Two-dimensional H in a harmonic well, odd in x: a lower bound from the local energy, built term by term

An electron moves in the xz plane at distance r from a charge 1 fixed at the origin, and at distance ρ from the z axis. A harmonic trap centred on the origin has frequency 2.5 along z and 0 across. E is the lowest level that is odd in x. In atomic units
  H = −∇²/2 + V, with V = 25z²/8 − 1/r.
A large variational calculation gives E ≈ 0.855801 (computed), and the continuum for this symmetry starts at 1.25. The task is to prove a lower bound without a basis set.

The configurations are 0 ≤ ρ ≤ r, and V = −1/r + 25r²/8 − 25ρ²/8. The lowest state is unique and has no nodes beyond those that its symmetry forces, so it is χ times a function of r and ρ², where χ = x. As ∇²χ = 0, ∇²(χf) = χΔf, where Δf = ∇²f + 2∇χ·∇f/χ. Then, off the axis,
  |∇r|² = 1, |∇ρ|² = 1, ∇r·∇ρ = ρ/r, Δr = 3/r, Δρ = 2/ρ.

The local energy of φ = χ exp(−S) is
  W = Hφ/φ = V + ΔS/2 − |∇S|²/2.
For any state ψ of this form, integration by parts gives ⟨ψ|H − W|ψ⟩ = ∫|∇ψ − ψ∇φ/φ|²/2 ≥ 0, so E ≥ inf W (Barta's inequality). Here S must be finite inside the region. It may have cusps, but no kink across a line, which would add a delta function to W. W is concave in the coefficients of S, so optimizing them is a convex problem with one constraint for each configuration, and only a few constraints are active. Adding a multiple of f to S changes W at the rate Δf/2 − ∇S·∇f. It can raise the best bound by at most its coefficient times the sum of these rates, weighted by the active constraints' Lagrange multipliers. Limits are for ε → 0⁺. Where W diverges, the constraint is that its leading coefficient is not negative, and the rates are those of that coefficient. The rates use the printed coefficients. Multipliers and optimized values are only computed. The multipliers add up to 1, apart from those where W diverges, and negligible ones are left out. “Proved” means that W ≥ the bound, with its denominators cleared, was verified rigorously for all configurations by Bernstein subdivision. Proved bounds are rounded down, and the gaps and their percentages come from the bounds and E as printed.

Start with S = αr, for which
  W = (3α − 2)/(2r) − α²/2 + 25r²/8 − 25ρ²/8.
With α = 0.7, E ≥ −0.25 is proved, which leaves a gap of 1.1 to the computed E.
At the optimum, the active constraints are:
  (1) r = 1/ε, ρ = 1/ε (far away, perpendicular to the axis): W → −α²/2, multiplier 0.78
  (2) r = 0.5, ρ = 0.5 (perpendicular to the axis): W = −α²/2 + 3α − 2, multiplier 0.22
Constraint (2) lies on r = ρ, where
  W = (3α − 2)/(2ρ) − α²/2.

Each new term comes from a scan of simple ones, with constants sized from the variational wave function. Every candidate in turn is added, with all the coefficients roughly optimized, and one is picked by how much of the gap it closes, with a penalty for a long Δf. The other candidates shown are sampled afterwards, favouring those that gain, but leaving out any that beat it or nearly tie. Pairs of the candidates shown are tried too, though some may be skipped. A pair is kept only if it looks clearly better than those tried that include the term picked and have no tiny coefficient. The search also tries dropping a term that it added earlier, or changing any constant in it. These tries are reported only when they are adopted.

Round 1. About 60 candidates are tried for a term βf, including these:
  f = r(r² − ρ²)/(5 + r), Δf = 9r/(5 + r) − 7ρ²/(r(5 + r)) − 9r²/(5 + r)² + 9ρ²/(5 + r)² + 2r³/(5 + r)³ − 2rρ²/(5 + r)³.
  f = ρ⁴/(5 + r)², Δf = 20ρ²/(5 + r)² − 22ρ⁴/(r(5 + r)³) + 6ρ⁴/(5 + r)⁴. It makes ε²W → −2β² at r = 1/ε, ρ = 1/ε, so β = 0.
  f = ln(0.5 + r² − ρ²), Δf = 2/(0.5 + r² − ρ²) − 4r²/(0.5 + r² − ρ²)² + 4ρ²/(0.5 + r² − ρ²)².
  f = r(r² − ρ²)/(0.5 + r), Δf = 2(9r² − 7ρ² + 18r³ − 10rρ² + 8r⁴)/(r(1 + 2r)³).
  f = ln(2 + r²), Δf = 8/(2 + r²) − 4r²/(2 + r²)².
With all the coefficients optimized again:
  f | rates at (1), (2) | weighted sum | best β | bound
  r(r² − ρ²)/(5 + r) | 1, 0.091 | 0.80 | 1.3 | 0.12
  ln(0.5 + r² − ρ²) | 2, 2 | 2 | 0.43 | 0.38
  r(r² − ρ²)/(0.5 + r) | 1, 0.5 | 0.89 | 1.2 | 0.74
  ln(2 + r²) | 0, 1.4 | 0.31 | no gain (meaning under about 1% of what is left to gain)
Keep r(r² − ρ²)/(0.5 + r), so that S = αr + βr(r² − ρ²)/(0.5 + r).
With β = 1.22 and α = 0.87, E ≥ 0.736 is proved, which leaves a gap of 0.12.
At the optimum, the active constraints are:
  (1) r = 1.43, ρ = 1.43 (perpendicular to the axis): W = −α²/2 + 150α/143 + 143β/193 − 100/143, multiplier 0.97
  (2) r = 2.4, ρ = 0 (along the axis): multiplier 0.03
Constraint (2) lies on ρ = 0, where
  W = (3α − 2)/(2r) + 25r²/8 + 9βr/(2(0.5 + r)) − 9βr²/(2(0.5 + r)²) + βr³/(0.5 + r)³ − (α + 3βr²/(0.5 + r) − βr³/(0.5 + r)²)²/2.

Round 2. About 60 candidates are tried for a term γf, including these:
  f = ρ²/r, Δf = 6/r − 5ρ²/r³.
  f = ρ⁴/r³, Δf = 20ρ²/r³ − 21ρ⁴/r⁵.
  f = ρ²/(r(5 + r)), Δf = 6/(r(5 + r)) − 5ρ²/(r³(5 + r)) − 5ρ²/(r²(5 + r)²) + 2ρ²/(r(5 + r)³).
  f = r/(5 + ρ²), Δf = 3/(r(5 + ρ²)) − 6r/(5 + ρ²)² − 4ρ²/(r(5 + ρ²)²) + 8rρ²/(5 + ρ²)³.
  f = ln(0.5 + r² − ρ²).
  f = ρ²/(0.5 + r), Δf = 6/(0.5 + r) − 7ρ²/(r(0.5 + r)²) + 2ρ²/(0.5 + r)³.
With all the coefficients optimized again:
  f | rates at (1), (2) | weighted sum | best γ | bound
  ρ²/r | −0.52, 1.3 | −0.47 | −0.12 | 0.787
  ρ⁴/r³ | −1.2, 0 | −1.2 | −0.069 | 0.816
  ρ²/(r(5 + r)) | −0.11, 0.17 | −0.10 | −0.51 | 0.787
  r/(5 + ρ²) | −0.014, −1.4 | −0.056 | −0.41 | 0.758
  ln(0.5 + r² − ρ²) | 2, −4.8 | 1.8 | 0.047 | 0.803
  ρ²/(0.5 + r) | −0.32, 1.0 | −0.28 | −0.20 | 0.777
Keep ρ⁴/r³, so that S = αr + βr(r² − ρ²)/(0.5 + r) + γρ⁴/r³.
With γ = −0.07, β = 1.21 and α = 0.9, E ≥ 0.815 is proved, which leaves a gap of 0.041.
At the optimum, the active constraints are:
  (1) r = 1.082, ρ = 0.994 (at 67° to the axis): multiplier 0.52
  (2) r = 1.9, ρ = 1.9 (perpendicular to the axis): multiplier 0.46
  (3) r = 2.2, ρ = 0 (along the axis): multiplier 0.02

Round 3. About 60 candidates are tried for a term δf, including these:
  f = r²/(10 + r²), Δf = 800/(10 + r²)³.
  f = (r² − ρ²)²/(5 + r)³, Δf = 3(100r − 15r² + 55ρ² − 3r³ + 7rρ²)(r² − ρ²)/(r(5 + r)⁵).
  f = r/(2 + ρ²), Δf = 3/(r(2 + ρ²)) − 6r/(2 + ρ²)² − 4ρ²/(r(2 + ρ²)²) + 8rρ²/(2 + ρ²)³.
  f = ρ²/(10 + ρ²), Δf = 6/(10 + ρ²) − 14ρ²/(10 + ρ²)² + 8ρ⁴/(10 + ρ²)³.
  f = r²/(2 + r), Δf = 8/(2 + r) − 7r/(2 + r)² + 2r²/(2 + r)³.
  f = ln(0.5 + r), Δf = 3/(r(0.5 + r)) − 1/(0.5 + r)².
With all the coefficients optimized again:
  f | rates at (1), (2), (3) | weighted sum | best δ | bound
  r²/(10 + r²) | 0.083, −0.012, −1.0 | 0.018 | 0.31 | 0.820
  (r² − ρ²)²/(5 + r)³ | 0.0030, 0, −0.48 | −0.0080 | −1.7 | 0.823
  r/(2 + ρ²) | −0.15, 0.037, −4.1 | −0.14 | −0.11 | 0.829
  ρ²/(10 + ρ²) | 0.089, −0.066, 0.3 | 0.022 | 0.34 | 0.822
  r²/(2 + r) | 0.26, 0.038, −3.8 | 0.077 | 0.11 | 0.823
  ln(0.5 + r) | −0.065, −0.10, −1.9 | −0.12 | −0.063 | 0.823
Some of their pairs, including the one that looked best, as δf + ηg:
  f | g | best δ, η | bound
  (r² − ρ²)²/(5 + r)³ | r/(2 + ρ²) | −0.66, −0.13 | 0.834
  (r² − ρ²)²/(5 + r)³ | ln(0.5 + r) | −1.8, −0.086 | 0.834
  (r² − ρ²)²/(5 + r)³ | r²/(2 + r) | −1.8, 0.16 | 0.839
  r/(2 + ρ²) | r²/(2 + r) | −0.11, 0.011 | 0.829
Keep (r² − ρ²)²/(5 + r)³ and r²/(2 + r), so that S = αr + βr(r² − ρ²)/(0.5 + r) + γρ⁴/r³ + δ(r² − ρ²)²/(5 + r)³ + ηr²/(2 + r).
With η = 0.16, δ = −1.8, γ = −0.052, β = 1.25 and α = 0.774, E ≥ 0.8384 is proved, which leaves a gap of 0.017.
At the optimum, the active constraints are:
  (1) r = 1.654, ρ = 1.61 (at 77° to the axis): multiplier 0.984
  (2) r = 0.131, ρ = 0.097 (at 48° to the axis): multiplier 0.01
  (3) r = 2, ρ = 0 (along the axis): multiplier 0.006
  (4) r = 1/ε, ρ = 0 (far away, along the axis): ε²W → 25/8 − 2β², multiplier 0.021

Round 4. About 55 candidates are tried for a term ζf, including these:
  f = ρ²/r.
  f = r²/(5 + r), Δf = 8/(5 + r) − 7r/(5 + r)² + 2r²/(5 + r)³.
  f = ρ⁴/(5 + r)². It makes ε²W → −2ζ² at r = 1/ε, ρ = 1/ε, so ζ = 0.
  f = ρ⁴/(2 + r)², Δf = 20ρ²/(2 + r)² − 22ρ⁴/(r(2 + r)³) + 6ρ⁴/(2 + r)⁴. It makes ε²W → −2ζ² at r = 1/ε, ρ = 1/ε, so ζ = 0.
  f = ρ²/(0.5 + r).
With all the coefficients optimized again:
  f | rates at (1), (2), (3), (4) | weighted sum | best ζ | bound
  ρ²/r | −0.25, 12, 1.5, 0 | −0.12 | −0.049 | 0.8409
  r²/(5 + r) | 0.033, 0.72, −2.1, 0 | 0.027 | 0.053 | 0.8400
  ρ²/(0.5 + r) | −0.19, 4.0, 1.2, 0 | −0.14 | −0.068 | 0.8452
Keep ρ²/(0.5 + r), so that S = αr + βr(r² − ρ²)/(0.5 + r) + γρ⁴/r³ + δ(r² − ρ²)²/(5 + r)³ + ηr²/(2 + r) + ζρ²/(0.5 + r).
With ζ = −0.07, η = 0.22, δ = −2.4, γ = −0.035, β = 1.244 and α = 0.7672, E ≥ 0.8447 is proved, which leaves a gap of 0.011.
At the optimum, the active constraints are:
  (1) r = 1.661, ρ = 1.58 (at 72° to the axis): multiplier 0.61
  (2) r = 0.69, ρ = 0.67 (at 76° to the axis): multiplier 0.22
  (3) r = 6, ρ = 6 (perpendicular to the axis): multiplier 0.16
  (4) r = 1.6, ρ = 0 (along the axis): multiplier 0.01

Round 5. About 50 candidates are tried for a term κf, including these:
  f = ρ²/(0.5 + r)², Δf = 6/(0.5 + r)² − 14ρ²/(r(0.5 + r)³) + 6ρ²/(0.5 + r)⁴.
  f = (r² − ρ²)²/r², Δf = −4 + 20ρ²/r² − 16ρ⁴/r⁴.
  f = r/(5 + ρ²).
  f = ρ²/(r(2 + r)), Δf = 6/(r(2 + r)) − 5ρ²/(r³(2 + r)) − 5ρ²/(r²(2 + r)²) + 2ρ²/(r(2 + r)³).
  f = r²/(5 + r).
  f = r²ρ²/(10 + r²), Δf = 6r²/(10 + r²) + 16ρ²/(10 + r²) − 24r²ρ²/(10 + r²)² + 8r⁴ρ²/(10 + r²)³. It makes ε²W → −2κ² at r = 1/ε, ρ = 1/ε, so κ = 0.
  f = (r² − ρ²)²/(0.5 + r)², Δf = 16(3r + r² + 11ρ² − 4r³ + 16rρ²)(r² − ρ²)/(r(1 + 2r)⁴).
With all the coefficients optimized again:
  f | rates at (1), (2), (3), (4) | weighted sum | best κ | bound
  ρ²/(0.5 + r)² | −0.023, −0.18, −0.040, 0.68 | −0.053 | −0.11 | 0.8481
  (r² − ρ²)²/r² | 0.28, 0.30, 0, −15 | 0.087 | 0.0079 | 0.8456
  r/(5 + ρ²) | −0.063, 0.16, 0.017, −0.84 | −0.0089 | −0.24 | 0.8460
  ρ²/(r(2 + r)) | −0.015, −0.12, −0.044, 0.52 | −0.037 | −0.090 | 0.8474
  r²/(5 + r) | −0.032, 0.44, −0.47, −1.3 | −0.011 | −0.039 | 0.8454
  (r² − ρ²)²/(0.5 + r)² | 0.17, 0.10, 0, −10 | 0.026 | no gain
Keep ρ²/(0.5 + r)², so that S = αr + βr(r² − ρ²)/(0.5 + r) + γρ⁴/r³ + δ(r² − ρ²)²/(5 + r)³ + ηr²/(2 + r) + ζρ²/(0.5 + r) + κρ²/(0.5 + r)².
With κ = −0.1, ζ = −0.08, η = 0.15, δ = −3.4, γ = −0.012, β = 1.2474 and α = 0.8116, E ≥ 0.8478 is proved, which leaves a gap of 0.0080.

In all, S = 0.8116r + 1.2474r(r² − ρ²)/(0.5 + r) − 0.012ρ⁴/r³ − 3.4(r² − ρ²)²/(5 + r)³ + 0.15r²/(2 + r) − 0.08ρ²/(0.5 + r) − 0.1ρ²/(0.5 + r)²
gives E ≥ 0.8478. The gap is 0.72% of the first one, and 2.0% of the binding energy. Optimized, all the terms give 0.8481, and leaving out one that was added earlier would give:
  without r(r² − ρ²)/(0.5 + r): 0.00
  without ρ⁴/r³: 0.8463
  without (r² − ρ²)²/(5 + r)³: 0.825
  without r²/(2 + r): 0.8421
  without ρ²/(0.5 + r): 0.8411